The first light-hole miniband of a GaAs/AlGaAs superlattice with eight layers in 34.5 nm

At zero in-plane momentum, a light hole's envelope u(z) has H = −(d/dz) p (d/dz) + V, with p = (38.1/m) meV nm² for a relative mass m. These model layers repeat without end:

layer | material | d (nm) | V (meV) | m
1 | Al0.3Ga0.7As | 3 | 150 | 0.12
2 | GaAs | 5 | 0 | 0.09
3 | Al0.3Ga0.7As | 3.5 | 150 | 0.12
4 | GaAs | 6 | 0 | 0.09
5 | Al0.4Ga0.6As | 1.5 | 200 | 0.13
6 | GaAs | 6 | 0 | 0.09
7 | Al0.4Ga0.6As | 3.5 | 200 | 0.13
8 | GaAs | 6 | 0 | 0.09

Enclose miniband 1 for all Bloch vectors, in meV.

All bounds are rounded outwards (lower ones down, upper ones up). Widths, gaps and percentages come from the printed bounds.

A free (Neumann) cut lets u jump, so it can only lower the levels. A hard (Dirichlet) one forces u = 0, and can only raise them. Neither leaves any dependence on the Bloch vector. Cutting all eight interfaces leaves boxes with levels V + p(jπ/d)², from j = 0 if free and j = 1 if hard. Here p ≈ 317.5, 423.3, 317.5, 423.3, 293.1, 423.3, 293.1, 423.3 and pπ²/d² ≈ 348.2, 167.1, 255.8, 116.1, 1286, 116.1, 236.1, 116.1. Rounded outwards, the free levels start 0, 0 and the hard ones 117, 117.

Cutting through the middles of layers 1, 3, 5 and 7 leaves four wells.

between layers | lowest free levels ≥ | lowest hard levels ≤
1 and 3 | 42.47 | 63.90
3 and 5 | 32.95, 137.22 | 57.06
5 and 7 | 35.48 | 57.84
7 and 1 | 37.83 | 51.19, 207.17

Sorted, these put miniband 1 in [32.95, 51.19] and miniband 2 above 35.48, which doesn't separate them.

Each level is certified by a count. A layer's solution with end values u and w gives ⟨H − E⟩ = a(u² + w²) − 2buw, where q = √(|E − V|/p), a = pq cot qd and b = pq/sin qd (hyperbolic if E < V). Adding these forms gives an exact Schur complement, a cyclic matrix in which neighbouring interfaces couple by −b (the last by +b if u is antiperiodic). So the levels below E number Σ ⌊qd/π⌋, over layers with E > V, plus that matrix's negative pivots (Wittrick–Williams).

By Floquet theory the bottom of miniband 1 is the first periodic level. At E = 35.48, with p and q unrounded in the later columns:

layer | E − V | q | qd | a | b
1 | −114.52 | 0.6006 | 1.802 | 201.358 | 64.692
2 | 35.48 | 0.2895 | 1.448 | 15.187 | 123.493
3 | −114.52 | 0.6006 | 2.102 | 196.465 | 47.313
4 | 35.48 | 0.2895 | 1.737 | −20.560 | 124.268
5 | −164.52 | 0.7492 | 1.124 | 271.458 | 159.601
6 | 35.48 | 0.2895 | 1.737 | −20.560 | 124.268
7 | −164.52 | 0.7492 | 2.622 | 221.913 | 32.068
8 | 35.48 | 0.2895 | 1.737 | −20.560 | 124.268

From the interface before layer 1, the diagonal is 180.798, 216.545, 211.652, 175.905, 250.898, 250.898, 201.353, 201.353 and the corner entry −124.268. These rounded entries have pivots 181, 193, 133, 159, 154, 85.3, 20.3, 2.2, of the same signs as the exact ones, so the count is 0 + 0 = 0 and the bottom is above 35.48.

The top of miniband 1 is the first antiperiodic level. At E = 35.84:

layer | E − V | q | qd | a | b
1 | −114.16 | 0.5996 | 1.799 | 201.104 | 64.784
2 | 35.84 | 0.2910 | 1.455 | 14.348 | 124.009
3 | −114.16 | 0.5996 | 2.099 | 196.195 | 47.400
4 | 35.84 | 0.2910 | 1.746 | −21.779 | 125.086
5 | −164.16 | 0.7484 | 1.123 | 271.304 | 159.669
6 | 35.84 | 0.2910 | 1.746 | −21.779 | 125.086
7 | −164.16 | 0.7484 | 2.619 | 221.683 | 32.126
8 | 35.84 | 0.2910 | 1.746 | −21.779 | 125.086

From the interface before layer 1, the diagonal is 179.325, 215.452, 210.543, 174.416, 249.525, 249.525, 199.904, 199.904 and the corner entry 125.086. These rounded entries have pivots 179, 192, 130, 157, 150, 79.6, 3.2, −7.4, of the same signs as the exact ones, so the count is 0 + 1 = 1 and the top is below 35.84.

Bisecting on the same count gives the levels for each choice of cut:

cut at | bottom ≥ | top ≤ | excess over the last row's width | time
every interface | 0 | 117 | 3.4×10⁴% | –
every barrier | 32.95 | 51.19 | 5172% | 0.3 s
middle of layer 1 only | 35.487 | 35.847 | 4.0% | 0.1 s on average
middle of layer 2 only | 35.378 | 36.047 | 93% | –
middle of layer 3 only | 34.50 | 37.29 | 706% | –
middle of layer 4 only | 33.71 | 40.84 | 1961% | –
middle of layer 5 only | 34.86 | 41.05 | 1689% | –
middle of layer 6 only | 32.88 | 40.35 | 2059% | –
middle of layer 7 only | 35.15 | 36.38 | 255% | –
middle of layer 8 only | 35.480 | 35.858 | 9.2% | –
no cut | 35.489 | 35.835 | – | 0.1 s

The free cut in layer 3 loses about 0.99 at the bottom. Adding γu² just after it and subtracting γu² just before it changes nothing in the uncut crystal, but makes the bound 35.148 at γ = 48, 35.489 at γ = 97 and 5.387 at γ = 190 meV nm. These γ are chosen from the uncut crystal's edge state, as about half, once and twice its p(du/dz)/u ≈ 96.5 there.

With no cut, the bottom is also at most 35.490 and the top at least 35.834, so the width lies in [0.344, 0.346]. Miniband 2 starts in [41.056, 41.057], so the gap above lies in [5.221, 5.223].